Three polarized electrons on a sphere around a monopole

Three polarized electrons move on a continuous sphere of radius R = 8 bohr, pierced evenly by seven flux quanta (all Landau levels, no Zeeman term). In units of R and ħ²/mR², and with kinetic momenta π, H = Σ½πᵢ² + ΣV over three pairs, with V = 8/r along the chord r. E is the lowest level with L = 3/2.

Bounds are rounded outwards (lower ones down, upper ones up). Gaps come from the printed numbers.

Shells l = 7/2, 9/2, 11/2, 13/2, … have energies 1.75, 6.25, 11.75, 18.25, … This symmetry first occurs in the configuration (7/2)³, and has 1, 2, 2, 2, 1, 4, 1, … multiplets at kinetic energies 5.25, 9.75, 14.25, 15.25, 18.75, 19.75, 21.75, … So r ≤ 2 gives E ≥ 5.25 + 3 × 4 = 17.25.

In Legendre polynomials 1/r = ΣPₖ and r = 4/3 − (4/5)P₁ − (4/21)P₂ − (4/45)P₃ − (4/77)P₄ − … By exchange symmetry and angular momentum J, that state and the first of some other symmetries have these numbers of pairs.
pair | J | ⟨1/r⟩ = ⟨P₀⟩ + ⟨P₁⟩ + … | ⟨r⟩ | L = 3/2 | L = 5/2 | L = 7/2 | L = 9/2
(7/2)², antisymmetric | 0 | 1 − 7/9 + 7/15 − 7/33 + 7/99 + … = 8/15 | 32/17 | 0 | 0 | 3/4 | 0
(7/2)², antisymmetric | 2 | 1 − 17/27 + 49/225 − 1/99 − 7/297 + … ≈ 0.56218 | 1.7974 | 9/14 | 11/6 | 5/12 | 13/42
(7/2)², antisymmetric | 4 | 1 − 23/81 − 7/45 + 101/1089 + 7/891 + … ≈ 0.65303 | 1.5817 | 33/14 | 2/11 | 3/4 | 150/77
(7/2)², antisymmetric | 6 | 1 + 7/27 − 7/45 − 119/1089 − 7/297 + … ≈ 0.96878 | 1.1666 | 0 | 65/66 | 13/12 | 49/66
For L = 3/2, first order is 5.25 + 8 × (0.3614 + 1.5393), so E ≤ 20.456. Bazley's V ≥ Π(ΠV⁻¹Π)⁻¹Π, with Π projecting on this configuration, puts 1/⟨r⟩ for ⟨1/r⟩, giving 5.25 + 8 × (0.3577 + 1.4903) ≈ 20.034, but the untouched levels start at 9.75, so only that much is proved.

Projecting V + c on all products under a kinetic cut leaves the others above cut − 3c. For example 1/(V + 9.9) ≈ 0.0605 − 0.0176P₁ − 0.00992P₂ − 0.00632P₃ − … Against Rayleigh–Ritz there, relative to the Coulomb shift 15.1:
cut | multiplets | c | lower | upper | gap | time
14.25 | 3 | 0 | 14.250 | 20.391 | 41% | 20 ms
18.75 | 7 | 0 | 18.750 | 20.322 | 10% | 60 ms
25.25 | 15 | 1.6 | 20.3061 | 20.3104 | 0.028% | 0.14 s
35.25 | 33 | 4.9 | 20.30815 | 20.30871 | 0.0037% | 0.36 s
50.25 | 68 | 9.9 | 20.30842 | 20.30855 | 0.00086% | 1.5 s
At the last cut c = 0 would give 20.30831. Altogether 20.30842 ≤ E ≤ 20.30855. In the trial state's main configurations, the projected (and trial) state has weight 0.982 (0.982) in (7/2)³, 0.011 (0.011) in (7/2)²(9/2) and 0.006 (0.006) in (7/2)(9/2)², and its pairs average P₁ ≈ −0.384 (−0.384), P₂ ≈ −0.078 (−0.078) and P₃ ≈ 0.103 (0.103).

The same method encloses those other symmetries' lowest levels.
symmetry | first in | first order | lowest level | against E
L = 5/2 | (7/2)³ | 5.25 + 8 × (1.0307 + 0.1187 + 0.9541) ≈ 22.078 | [21.2059, 21.2076] | 0.89735 to 0.89918 above
L = 7/2 | (7/2)³ | 5.25 + 8 × (0.4000 + 0.2342 + 0.4898 + 1.0495) ≈ 22.638 | [21.6670, 21.6691] | 1.35845 to 1.36068 above
L = 9/2 | (7/2)³ | 5.25 + 8 × (0.1740 + 1.2721 + 0.7192) ≈ 22.572 | [21.6364, 21.6377] | 1.32785 to 1.32928 above